Which rows of the Q and G conditions a lower bound can do without

Example 1: the singlet H₂MgSi (SMILES [MgH][SiH]) with its H3–Mg–Si–H4 dihedral at 90°, in cc-pVDZ

The singlet H₂MgSi (SMILES [MgH][SiH]), turned about its Mg–Si bond so that the dihedral H3–Mg–Si–H4 is 90° (from 93°). Its nuclei are fixed at these points, in Å:
Mg 0.085 0.175 1.294
Si 0.082 −0.135 −1.14
H3 −1.124 −1.074 1.895
H4 −1.042 0.865 −1.466
We keep 8 electrons in 36 localized RHF/cc-pVDZ orbitals, and freeze 20 core electrons. Filled in Hartree–Fock: 1 = σ(Mg–Si), 2 = σ(Mg–H3), 3 = sp(Si), 4 = σ(Si–H4). Empty: 5 = p(Mg), 6 = p′(Mg), 7 = σ*(Mg–Si), 8 = σ*(Mg–H3), 9 = p(Si), 10 = σ*(Si–H4). Outer (empty, and beyond the valence shells): 11–19 = s, px, py, pz, dxy, dyz, dz², dxz, dx²−y² on Mg; 20–28 = s, px, py, pz, dxy, dyz, dz², dxz, dx²−y² on Si; 29–32 = s, px, py, pz on H3; 33–36 = s, px, py, pz on H4.

H is the Hamiltonian in these orbitals, defined by its integrals rounded to doubles, and E₀ is its lowest singlet energy, in this finite basis and not the continuum. Energies are in millihartree, measured from the Hartree–Fock energy, rounded to −489.58252 hartree. Hartree–Fock means the solution that our iterations reach, which need not be the lowest. Bounds are proved, rounding errors included, and other numbers are only computed. The bounds are rounded outwards, and the windows between them come from the printed numbers, as do percentages. A solve can stop short of its optimum, usually by under 0.1 millihartree, so two solves of the same program can differ slightly.

A lower bound L comes from a semidefinite program that writes H − L as a sum of squares, plus terms that vanish at this electron number and spin. The P, Q and G conditions supply the squares O†O in which O is a sum of terms a_p a_q (P), of terms a†_p a†_q (Q), or of terms a†_p a_q and a constant (G). The T2′ condition supplies (C + u)†(C + u) + (C + v)(C + v)†, whose three-body parts cancel. Here C is a sum of cubic terms a†_p a_q a_r, and u and v are sums of single annihilators. We use the doublet part of T2′, in which C has spin ½ and is a sum of terms E_pq a_r, where E_pq = a†_p↑ a_q↑ + a†_p↓ a_q↓. The dual program minimizes the energy over one- and two-electron density matrices that give the vanishing terms a zero mean and no allowed square a negative one. No real state need have these relaxed density matrices. A square's mean is a quadratic form in its coefficients, so each condition says that this form's matrix has no negative eigenvalue. To write it, we normal-order the terms with respect to Hartree–Fock, and count distinct products of spin-orbital operators as orthonormal.

An upper bound comes from a trial state, for which we try two or more choices of orbitals and starting point, suggested by a rough solve with T2′, and keep the most promising. Apart from the bound, we compute the state's second-order perturbation correction, from a random sample of its terms if there are too many to sum.

A selected-CI trial state of about 500,000 determinants in localized orbitals gives E₀ ≤ −159.0, and second-order perturbation theory would lower its energy by 2.3. P, Q and G give E₀ ≥ −194.1, so the window between the bounds is 35.1 wide.

We also impose T2′ on the 576 index triples pqr with both annihilators occupied in the mean field, and keep it throughout this search. Then E₀ ≥ −189.9, a window of 30.9.

Each of P, Q and G splits into blocks by the spin of O, with a row for each of its orthonormal two-operator terms. The table describes an optimal certificate, apart from its T2′ squares. A block's weight is the sum of its squared coefficients, its rank counts the orthogonal squares that weigh over 1 millihartree, and its slack is the mean of its squares in the trial state. A spin multiplet of squares counts once in the rank, and in full in the weight. With T2′, the ranks can depend on how many squares our solver starts with, and need not be what the optimum requires.
block | rows | rank | weight | slack
singlet P | 666 | 535 | 47000 | 4.6
triplet P | 630 | 469 | 88000 | 3.4
singlet Q | 666 | 4 | 340 | 1.4
triplet Q | 630 | 0 | under 1 | 0.0
singlet G | 1296 | 123 | 26000 | 13.4
triplet G | 1296 | 83 | 13000 | 4.5

We now remove rows from Q and G, to make the program smaller. We sort the orbitals into classes: f = 1–4 (filled); e = 5–10 (empty valence); o = 11–36 (outer). The rows f†o of G are the terms a†_p a_q with p in f and q in o, the rows f†o† of Q are the terms a†_p a†_q, and ∗ is any orbital. Each round tries several removals, solves each roughly to find its loss, and keeps the one that loses least per row. We then solve that one accurately, so its bound can differ a little from what the loss suggests. Before solving, we find the rows' weight in the present certificate, and their deletion cost: the mean that the squares would have at the relaxed density matrices, where they now vanish, if we just deleted those terms.

A round's candidates are all such sets of rows, each within one block, that hold over 3.5% of the rows left in Q and G, counting as one any that would remove the same pairs of orbitals from the same block. If we have more than eight to choose from, we try the four with the lowest value of (deletion cost + 0.01 × weight + 0.3)/rows^1.5, and four others at random. We leave out of the tables any whose solve doesn't converge. We stop after 11 rounds, or sooner if our losses reach half the window of P, Q and G, or if a round has fewer than four removals to compare.

Round 1, with 3888 rows of Q and G. We try 8 of the 31 candidates.
removal | rows | weight | deletion cost
(a) e†∗† from triplet Q | 195 | 0.0 | 0.00
(b) o†o† from triplet Q | 325 | 0.0 | 0.00
(c) o†∗† from triplet Q | 585 | 0.0 | 0.00
(d) ∗†∗† from triplet Q | 630 | 0.0 | 0.00
(e) ∗†e from singlet G | 216 | 2100 | 50.7
(f) ∗†o from singlet G | 936 | 23000 | 50.7
(g) o†o from triplet G | 676 | 2900 | 1.3
(h) ∗†o from triplet G | 936 | 13000 | 11.1
Losses (here and below, from the unrounded bounds), smallest first: (d) 0.00, (a) 0.00, (b) 0.00, (c) 0.00, (g) 1.2, (h) 8.0, (f) 216, (e) 390.
We remove (d), which leaves E₀ ≥ −189.9, a window of 30.9.

Round 2, with 3258 rows of Q and G. We try 8 of the 26 candidates.
removal | rows | weight | deletion cost
(a) e†o† from singlet Q | 156 | 1.2 | 1.1
(b) o†o† from singlet Q | 351 | 2.0 | 2.0
(c) o†∗† from singlet Q | 611 | 5.0 | 3.3
(d) ∗†∗† from singlet Q | 666 | 340 | 0.00
(e) e†o from singlet G | 156 | 4200 | 10.1
(f) o†∗ from singlet G | 936 | 6400 | 47.6
(g) ∗†e from singlet G | 216 | 2100 | 50.7
(h) f†∗ from triplet G | 144 | 8300 | 16.5
Losses, smallest first: (a) 0.96, (b) 1.5, (c) 2.1, (d) 4.5, (h) 9.4, (e) 44.5, (f) 156, (g) 396.
We remove (c), which leaves E₀ ≥ −191.9, a window of 32.9.

Round 3, with 2647 rows of Q and G. We try 8 of the 24 candidates.
removal | rows | weight | deletion cost
(a) f†o from singlet G | 104 | 12000 | 30.4
(b) e†o from singlet G | 156 | 4400 | 10.8
(c) ∗†f from singlet G | 144 | 950 | 113
(d) o†e from triplet G | 156 | 49 | 1.1
(e) o†o from triplet G | 676 | 3400 | 1.3
(f) o†∗ from triplet G | 936 | 3500 | 8.4
(g) ∗†o from triplet G | 936 | 12000 | 11.6
(h) ∗†∗ from triplet G | 1296 | 13000 | 0.00
Losses, smallest first: (d) 0.47, (e) 1.2, (f) 5.6, (g) 9.3, (h) 12.5, (b) 45.6, (a) 85.3, (c) 329.
We remove (e), which leaves E₀ ≥ −193.2, a window of 34.2.

Round 4, with 1971 rows of Q and G. We try 8 of the 23 candidates.
removal | rows | weight | deletion cost
(a) o†o from singlet G | 676 | 7200 | 9.5
(b) o†∗ from singlet G | 936 | 7400 | 48.0
(c) ∗†o from singlet G | 936 | 24000 | 50.6
(d) f†o from triplet G | 104 | 8100 | 10.5
(e) e†o from triplet G | 156 | 900 | 1.2
(f) o†e from triplet G | 156 | 33 | 0.78
(g) o†∗ from triplet G | 260 | 41 | 8.3
(h) ∗†∗ from triplet G | 620 | 9900 | 0.00
Losses, smallest first: (f) 0.73, (e) 1.4, (g) 4.4, (d) 5.5, (h) 11.2, (a) 58.9, (b) 173, (c) 241.
We remove (f), which leaves E₀ ≥ −193.9, a window of 34.9.

Round 5, with 1815 rows of Q and G. We try 8 of the 20 candidates.
removal | rows | weight | deletion cost
(a) f†∗ from singlet G | 144 | 14000 | 114
(b) e†∗ from singlet G | 216 | 5000 | 71.7
(c) o†o from singlet G | 676 | 7400 | 9.6
(d) o†∗ from singlet G | 936 | 7700 | 48.3
(e) ∗†e from singlet G | 216 | 2300 | 53.9
(f) ∗†∗ from singlet G | 1296 | 27000 | 1.2
(g) e†o from triplet G | 156 | 650 | 0.99
(h) o†f from triplet G | 104 | 7.9 | 7.3
Losses, smallest first: (g) 1.4, (h) 3.6, (c) 59.1, (d) 179, (e) 411, (a) 453, (b) 459, (f) 598.
We remove (g), which leaves E₀ ≥ −195.3, a window of 36.3.

Round 6, with 1659 rows of Q and G. We try 8 of the 19 candidates.
removal | rows | weight | deletion cost
(a) o†f from singlet G | 104 | 36 | 32.7
(b) o†e from singlet G | 156 | 240 | 9.8
(c) o†o from singlet G | 676 | 7500 | 9.6
(d) o†∗ from singlet G | 936 | 7700 | 48.6
(e) ∗†f from singlet G | 144 | 960 | 111
(f) ∗†o from singlet G | 936 | 24000 | 50.9
(g) ∗†∗ from singlet G | 1296 | 27000 | 1.2
(h) o†f from triplet G | 104 | 7.8 | 7.3
Losses, smallest first: (h) 3.8, (b) 19.0, (a) 36.0, (c) 63.4, (d) 185, (f) 270, (e) 339, (g) 622.
We remove (h), which leaves E₀ ≥ −199.0, a window of 40.0.

Round 7, with 1555 rows of Q and G. We try 8 of the 18 candidates.
removal | rows | weight | deletion cost
(a) ∗†∗† from singlet Q | 55 | 170 | 0.00
(b) o†f from singlet G | 104 | 33 | 29.7
(c) o†o from singlet G | 676 | 8100 | 9.9
(d) o†∗ from singlet G | 936 | 8400 | 46.4
(e) ∗†e from singlet G | 216 | 2300 | 54.6
(f) ∗†o from singlet G | 936 | 22000 | 45.6
(g) ∗†∗ from singlet G | 1296 | 25000 | 1.2
(h) f†o from triplet G | 104 | 1800 | 2.7
Losses, smallest first: (a) 2.9, (h) 3.0, (b) 34.7, (c) 62.3, (d) 185, (f) 270, (e) 425, (g) 622.
We remove (h), which leaves E₀ ≥ −202.0, a window of 43.0.

Round 8, with 1451 rows of Q and G. We try 8 of the 16 candidates.
removal | rows | weight | deletion cost
(a) f†o from singlet G | 104 | 9000 | 28.7
(b) f†∗ from singlet G | 144 | 11000 | 106
(c) o†f from singlet G | 104 | 33 | 29.2
(d) o†o from singlet G | 676 | 8100 | 10.1
(e) o†∗ from singlet G | 936 | 8400 | 47.1
(f) ∗†f from singlet G | 144 | 950 | 101
(g) ∗†∗ from singlet G | 1296 | 25000 | 1.3
(h) ∗†∗ from triplet G | 100 | 440 | 0.00
Losses, smallest first: (h) 2.4, (c) 34.3, (a) 113, (d) 125, (e) 250, (f) 433, (b) 583, (g) 710.
We remove (h), which leaves E₀ ≥ −204.4, a window of 45.4.

Round 9, with 1351 rows of Q and G. We try 8 of the 13 candidates.
removal | rows | weight | deletion cost
(a) ∗†∗† from singlet Q | 55 | 250 | 0.00
(b) f†o from singlet G | 104 | 9500 | 29.2
(c) o†f from singlet G | 104 | 33 | 29.3
(d) o†o from singlet G | 676 | 8400 | 10.3
(e) o†∗ from singlet G | 936 | 8700 | 47.9
(f) ∗†f from singlet G | 144 | 960 | 98.7
(g) ∗†e from singlet G | 216 | 2400 | 55.1
(h) ∗†∗ from singlet G | 1296 | 26000 | 1.5
Losses, smallest first: (a) 6.7, (c) 34.3, (b) 114, (d) 124, (e) 248, (f) 497, (g) 510, (h) 756.
We remove (a), which leaves E₀ ≥ −211.1, a window of 52.1.

In all, removing 67% of the rows of Q and G has taken the window from 30.9 to 52.1.

Example 2: disilane with its Si2–H8 bond stretched to 2.50 Å, in 6-31G*

The definitions and methods carry over from above, with every symbol now referring to this example.

Disilane (H₆Si₂, SMILES [SiH3][SiH3], with its heavy atoms numbered from the left), with its Si2–H8 bond stretched from 1.47 to 2.50 Å. Its nuclei are fixed at these points, in Å:
Si1 −0.013 1.165 0
Si2 −0.043 −1.141 0
H3 0.671 1.717 −1.173
H4 −1.36 1.743 0
H5 0.671 1.717 1.173
H6 −0.727 −1.693 −1.173
H7 −0.727 −1.693 1.173
H8 2.254 −2.127 0
We keep 14 electrons in 38 localized RHF/6-31G* orbitals, and freeze 20 core electrons. Filled in Hartree–Fock: 1 = σ(Si1–Si2), 2 = σ(Si1–H3), 3 = σ(Si1–H4), 4 = σ(Si1–H5), 5 = σ(Si2–H6), 6 = σ(Si2–H7), 7 = σ(Si2–H8). Empty: 8 = σ*(Si1–Si2), 9 = σ*(Si1–H3), 10 = σ*(Si1–H4), 11 = σ*(Si1–H5), 12 = σ*(Si2–H6), 13 = σ*(Si2–H7), 14 = σ*(Si2–H8). Outer (empty, and beyond the valence shells): 15–23 = s, px, py, pz, dxy, dyz, dz², dxz, dx²−y² on Si1; 24–32 = s, px, py, pz, dxy, dyz, dz², dxz, dx²−y² on Si2; 33 = s on H3; 34 = s on H4; 35 = s on H5; 36 = s on H6; 37 = s on H7; 38 = s on H8.

Energies are in millihartree, measured from the Hartree–Fock energy, rounded to −581.18546 hartree.

A selected-CI trial state of about 1 million determinants in localized orbitals gives E₀ ≤ −228.1, and second-order perturbation theory would lower its energy by 5.1. P, Q and G give E₀ ≥ −298.0, so the window between the bounds is 69.9 wide.

The table describes an optimal certificate.
block | rows | rank | weight | slack
singlet P | 741 | 487 | 30000 | 11.2
triplet P | 703 | 395 | 53000 | 9.4
singlet Q | 741 | 11 | 1300 | 4.5
triplet Q | 703 | 0 | under 1 | 0.0
singlet G | 1444 | 205 | 29000 | 33.9
triplet G | 1444 | 122 | 18000 | 10.7

We now remove rows from Q and G, to make the program smaller. We sort the orbitals into classes: c = 7, 14 (most correlated, with an occupation in the trial state more than 0.1 from Hartree–Fock's); f = 1–6 (other filled); e = 8–13 (other empty valence); o = 15–38 (outer). The rows c†o of G are the terms a†_p a_q with p in c and q in o, the rows c†o† of Q are the terms a†_p a†_q, and ∗ is any orbital.

With P, Q and G alone, we pass over any candidate that has 30% or more of the weight that Q and G began with.

Round 1, with 4332 rows of Q and G. We try 8 of the 26 candidates.
removal | rows | weight | deletion cost
(a) o†∗† from singlet Q | 636 | 16 | 10.3
(b) ∗†∗† from singlet Q | 741 | 1300 | 0.00
(c) e†∗† from triplet Q | 207 | 0.0 | 0.00
(d) o†o† from triplet Q | 276 | 0.0 | 0.00
(e) o†∗† from triplet Q | 612 | 0.0 | 0.00
(f) ∗†∗† from triplet Q | 703 | 0.0 | 0.00
(g) o†o from singlet G | 576 | 4900 | 13.8
(h) f†∗ from triplet G | 228 | 12000 | 38.6
Losses (here and below, from the unrounded bounds), smallest first: (e) 0.00, (c) 0.01, (d) 0.01, (f) 0.01, (a) 5.9, (b) 6.8, (h) 31.7, (g) 585.
We remove (e), which leaves E₀ ≥ −298.0, a window of 69.9.

Round 2, with 3720 rows of Q and G. We try 8 of the 31 candidates.
removal | rows | weight | deletion cost
(a) f†o† from singlet Q | 144 | 4.8 | 0.13
(b) o†o† from singlet Q | 300 | 5.6 | 5.6
(c) o†∗† from singlet Q | 636 | 16 | 10.3
(d) ∗†∗† from singlet Q | 741 | 1300 | 0.00
(e) f†o from triplet G | 144 | 9600 | 14.3
(f) f†∗ from triplet G | 228 | 12000 | 38.6
(g) o†o from triplet G | 576 | 1600 | 2.1
(h) ∗†e from triplet G | 228 | 2000 | 27.0
Losses, smallest first: (a) 0.29, (g) 2.9, (b) 4.4, (c) 5.9, (d) 6.8, (e) 8.0, (h) 17.7, (f) 31.9.
We remove (a), which leaves E₀ ≥ −298.3, a window of 70.2.

Round 3, with 3576 rows of Q and G. We try 8 of the 29 candidates.
removal | rows | weight | deletion cost
(a) e†o† from singlet Q | 144 | 3.7 | 3.6
(b) o†o† from singlet Q | 300 | 5.5 | 5.5
(c) o†∗† from singlet Q | 492 | 11 | 9.9
(d) ∗†∗† from singlet Q | 597 | 1300 | 0.00
(e) e†∗ from singlet G | 228 | 3900 | 104
(f) o†∗ from singlet G | 912 | 5200 | 74.3
(g) o†f from triplet G | 144 | 12 | 11.6
(h) o†∗ from triplet G | 912 | 1800 | 15.0
Losses, smallest first: (a) 3.6, (b) 4.3, (g) 5.2, (c) 5.6, (d) 6.5, (h) 16.8, (f) 894, (e) 1570.
We remove (d), which leaves E₀ ≥ −304.8, a window of 76.7.

Round 4, with 2979 rows of Q and G. We try 8 of the 24 candidates.
removal | rows | weight | deletion cost
(a) e†∗ from singlet G | 228 | 4800 | 117
(b) o†e from singlet G | 144 | 250 | 5.0
(c) ∗†f from singlet G | 228 | 2500 | 199
(d) f†o from triplet G | 144 | 10000 | 16.9
(e) o†e from triplet G | 144 | 200 | 3.6
(f) o†o from triplet G | 576 | 2700 | 2.8
(g) o†∗ from triplet G | 912 | 2900 | 20.3
(h) ∗†e from triplet G | 228 | 3000 | 36.5
Losses, smallest first: (e) 2.1, (f) 3.2, (d) 11.6, (b) 12.9, (g) 24.8, (h) 35.4, (a) 1590, (c) 2380.
We remove (f), which leaves E₀ ≥ −308.0, a window of 79.9.

Round 5, with 2403 rows of Q and G. We try 8 of the 24 candidates.
removal | rows | weight | deletion cost
(a) ∗†∗† from triplet Q | 91 | 0.0 | 0.00
(b) f†o from singlet G | 144 | 14000 | 51.2
(c) e†∗ from singlet G | 228 | 4400 | 119
(d) o†e from singlet G | 144 | 230 | 4.7
(e) e†∗ from triplet G | 228 | 2100 | 36.4
(f) o†e from triplet G | 144 | 110 | 2.1
(g) o†∗ from triplet G | 336 | 140 | 21.2
(h) ∗†e from triplet G | 228 | 2900 | 36.8
Losses, smallest first: (a) 0.00, (f) 2.1, (d) 13.7, (g) 21.6, (h) 36.1, (e) 39.6, (b) 251, (c) 1590.
We remove (a), which leaves E₀ ≥ −308.0, a window of 79.9.

Round 6, with 2312 rows of Q and G. We try 8 of the 23 candidates.
removal | rows | weight | deletion cost
(a) o†e from singlet G | 144 | 230 | 4.7
(b) o†o from singlet G | 576 | 4700 | 15.1
(c) f†o from triplet G | 144 | 13000 | 21.3
(d) e†∗ from triplet G | 228 | 2100 | 36.3
(e) o†e from triplet G | 144 | 110 | 2.1
(f) o†∗ from triplet G | 336 | 140 | 21.2
(g) ∗†f from triplet G | 228 | 470 | 56.5
(h) ∗†e from triplet G | 228 | 2900 | 36.8
Losses, smallest first: (e) 2.1, (a) 13.7, (f) 21.6, (c) 23.3, (g) 35.7, (h) 36.1, (d) 39.6, (b) 801.
We remove (e), which leaves E₀ ≥ −310.1, a window of 82.0.

Round 7, with 2168 rows of Q and G. We try 8 of the 26 candidates.
removal | rows | weight | deletion cost
(a) f†o from singlet G | 144 | 14000 | 51.9
(b) o†e from singlet G | 144 | 250 | 5.0
(c) o†o from singlet G | 576 | 4800 | 15.2
(d) o†∗ from singlet G | 912 | 5200 | 80.4
(e) c†∗ from triplet G | 76 | 1600 | 4.9
(f) e†o from triplet G | 144 | 920 | 2.0
(g) o†f from triplet G | 144 | 19 | 18.9
(h) ∗†f from triplet G | 228 | 460 | 58.8
Losses, smallest first: (f) 2.6, (e) 10.6, (b) 14.0, (g) 18.5, (h) 39.2, (a) 255, (c) 819, (d) 1180.
We remove (f), which leaves E₀ ≥ −312.7, a window of 84.6.

Round 8, with 2024 rows of Q and G. We try 8 of the 25 candidates.
removal | rows | weight | deletion cost
(a) c†∗ from singlet G | 76 | 3200 | 22.9
(b) e†o from singlet G | 144 | 3200 | 10.0
(c) e†∗ from singlet G | 228 | 4400 | 125
(d) o†e from singlet G | 144 | 240 | 5.1
(e) o†o from singlet G | 576 | 4800 | 15.3
(f) o†∗ from singlet G | 912 | 5200 | 79.7
(g) o†∗ from triplet G | 192 | 23 | 20.1
(h) ∗†f from triplet G | 228 | 440 | 62.0
Losses, smallest first: (d) 14.3, (g) 20.5, (b) 39.7, (h) 44.8, (a) 252, (e) 854, (f) 1200, (c) 1910.
We remove (d), which leaves E₀ ≥ −327.0, a window of 98.9.

Round 9, with 1880 rows of Q and G. We try 8 of the 24 candidates.
removal | rows | weight | deletion cost
(a) o†o from singlet G | 576 | 6000 | 17.2
(b) o†∗ from singlet G | 768 | 6000 | 78.2
(c) ∗†c from singlet G | 76 | 820 | 21.1
(d) ∗†e from singlet G | 84 | 4100 | 101
(e) c†∗ from triplet G | 76 | 1400 | 5.2
(f) o†∗ from triplet G | 192 | 22 | 18.6
(g) ∗†c from triplet G | 76 | 240 | 4.0
(h) ∗†e from triplet G | 84 | 2400 | 38.3
Losses, smallest first: (g) 7.9, (e) 10.2, (f) 19.7, (h) 34.7, (c) 195, (a) 900, (b) 1190, (d) 1730.
We remove (f), which leaves E₀ ≥ −346.7, a window of 118.6.

In all, removing 61% of the rows of Q and G has taken the window from 69.9 to 118.6.

Example 3: dimethylsilane with its Si–C3 bond stretched to 2.95 Å, in the valence orbitals of 6-31G

The definitions and methods carry over from above, with every symbol now referring to this example.

Dimethylsilane (C₂H₈Si, SMILES C[SiH2]C, with its heavy atoms numbered from the left), with its Si–C3 bond stretched from 1.90 to 2.95 Å. Its nuclei are fixed at these points, in Å:
C1 −0.524 −1.736 0
Si 0.709 −0.292 0
C3 −0.773 2.259 0
H4 −0.008 −2.692 0
H5 −1.166 −1.711 −0.876
H6 −1.166 −1.711 0.876
H7 1.557 −0.369 1.197
H8 1.557 −0.369 −1.197
H9 −1.409 2.349 0.876
H10 −1.409 2.349 −0.876
H11 −0.094 3.106 0
We keep 20 electrons in 20 localized RHF/6-31G valence orbitals, freeze 14 core electrons and leave out everything beyond the span of the intrinsic atomic orbitals (built on a minimal ANO-RCC basis). Filled in Hartree–Fock: 1 = σ(C1–Si), 2 = σ(C1–H4), 3 = σ(C1–H5), 4 = σ(C1–H6), 5 = σ(Si–C3), 6 = σ(Si–H7), 7 = σ(Si–H8), 8 = σ(C3–H9), 9 = σ(C3–H10), 10 = σ(C3–H11). Empty: 11 = σ*(C1–Si), 12 = σ*(C1–H4), 13 = σ*(C1–H5), 14 = σ*(C1–H6), 15 = σ*(Si–C3), 16 = σ*(Si–H7), 17 = σ*(Si–H8), 18 = σ*(C3–H9), 19 = σ*(C3–H10), 20 = σ*(C3–H11).

Energies are in millihartree, measured from the Hartree–Fock energy, rounded to −369.12746 hartree.

A selected-CI trial state of about 1 million determinants in localized orbitals gives E₀ ≤ −213.0, and second-order perturbation theory would lower its energy by 0.18. P, Q and G give E₀ ≥ −280.7, so the window between the bounds is 67.7 wide.

The table describes an optimal certificate.
block | rows | rank | weight | slack
singlet P | 210 | 35 | 1600 | 4.8
triplet P | 190 | 11 | 3500 | 4.4
singlet Q | 210 | 38 | 2600 | 7.5
triplet Q | 190 | 9 | 910 | 2.3
singlet G | 400 | 77 | 17000 | 37.3
triplet G | 400 | 48 | 6200 | 11.3

We now remove rows from Q and G, to make the program smaller. We sort the orbitals into classes: b = 2–4, 6–10 (filled bonds to H); B = 12–14, 16–20 (empty antibonds to H); f = 1, 5 (other filled); e = 11, 15 (other empty). The rows b†e of G are the terms a†_p a_q with p in b and q in e, the rows b†e† of Q are the terms a†_p a†_q, and ∗ is any orbital.

With P, Q and G alone, we pass over any candidate that has 30% or more of the weight that Q and G began with.

Round 1, with 1200 rows of Q and G. We try 8 of the 26 candidates.
removal | rows | weight | deletion cost
(a) b†B† from singlet Q | 64 | 220 | 0.34
(b) b†∗† from triplet Q | 124 | 690 | 0.73
(c) B†∗† from triplet Q | 124 | 610 | 0.87
(d) ∗†∗† from triplet Q | 190 | 910 | 0.00
(e) B†b from singlet G | 64 | 95 | 93.8
(f) b†b from triplet G | 64 | 1300 | 1.7
(g) B†B from triplet G | 64 | 960 | 1.5
(h) B†∗ from triplet G | 160 | 1000 | 48.8
Losses (here and below, from the unrounded bounds), smallest first: (c) 0.45, (b) 0.46, (d) 0.47, (a) 0.70, (g) 6.1, (f) 6.9, (h) 30.6, (e) 322.
We remove (d), which leaves E₀ ≥ −281.1, a window of 68.1.

Round 2, with 1010 rows of Q and G. We try 8 of the 34 candidates.
removal | rows | weight | deletion cost
(a) b†B† from singlet Q | 64 | 240 | 0.37
(b) B†B† from singlet Q | 36 | 24 | 23.5
(c) B†∗† from singlet Q | 132 | 280 | 30.1
(d) ∗†∗† from singlet Q | 210 | 2700 | 0.00
(e) b†B from singlet G | 64 | 5900 | 92.3
(f) e†∗ from triplet G | 40 | 200 | 11.0
(g) ∗†b from triplet G | 160 | 1600 | 49.0
(h) ∗†∗ from triplet G | 400 | 6500 | 0.00
Losses, smallest first: (a) 0.69, (b) 9.2, (c) 10.5, (f) 11.9, (d) 12.9, (g) 48.6, (h) 77.0, (e) 445.
We remove (a), which leaves E₀ ≥ −281.8, a window of 68.8.

Round 3, with 946 rows of Q and G. We try 8 of the 33 candidates.
removal | rows | weight | deletion cost
(a) B†B† from singlet Q | 36 | 23 | 23.0
(b) B†∗† from singlet Q | 68 | 37 | 28.7
(c) ∗†∗† from singlet Q | 146 | 2300 | 0.00
(d) ∗†b from singlet G | 160 | 4300 | 192
(e) B†B from triplet G | 64 | 920 | 1.5
(f) B†∗ from triplet G | 160 | 990 | 48.2
(g) ∗†b from triplet G | 160 | 1600 | 48.6
(h) ∗†∗ from triplet G | 400 | 6400 | 0.00
Losses, smallest first: (e) 7.8, (a) 9.1, (b) 9.8, (c) 12.2, (f) 33.7, (g) 54.5, (h) 84.9, (d) 7810.
We remove (c), which leaves E₀ ≥ −294.0, a window of 81.0.

Round 4, with 800 rows of Q and G. We try 8 of the 26 candidates.
removal | rows | weight | deletion cost
(a) e†∗ from singlet G | 40 | 1000 | 86.6
(b) ∗†e from singlet G | 40 | 1900 | 68.3
(c) b†b from triplet G | 64 | 870 | 2.3
(d) B†b from triplet G | 64 | 54 | 53.1
(e) B†∗ from triplet G | 160 | 1800 | 58.6
(f) ∗†b from triplet G | 160 | 990 | 59.7
(g) ∗†e from triplet G | 40 | 860 | 13.0
(h) ∗†∗ from triplet G | 400 | 7700 | 0.00
Losses, smallest first: (g) 15.3, (c) 16.8, (d) 21.9, (f) 52.1, (e) 90.0, (h) 117, (a) 716, (b) 769.
We remove (c), which leaves E₀ ≥ −310.8, a window of 97.8.

Round 5, with 736 rows of Q and G. We try 8 of the 25 candidates.
removal | rows | weight | deletion cost
(a) B†B from singlet G | 64 | 3800 | 133
(b) f†∗ from singlet G | 40 | 1900 | 70.9
(c) b†∗ from triplet G | 96 | 4400 | 67.9
(d) B†B from triplet G | 64 | 1300 | 1.7
(e) B†∗ from triplet G | 160 | 1500 | 66.3
(f) ∗†B from triplet G | 160 | 5300 | 65.8
(g) ∗†f from triplet G | 40 | 500 | 13.3
(h) ∗†∗ from triplet G | 336 | 6900 | 0.00
Losses, smallest first: (d) 12.2, (g) 17.8, (c) 41.6, (e) 80.9, (f) 83.4, (h) 101, (b) 1300, (a) 7680.
We remove (d), which leaves E₀ ≥ −323.1, a window of 110.1.

In all, removing 44% of the rows of Q and G has taken the window from 67.7 to 110.1.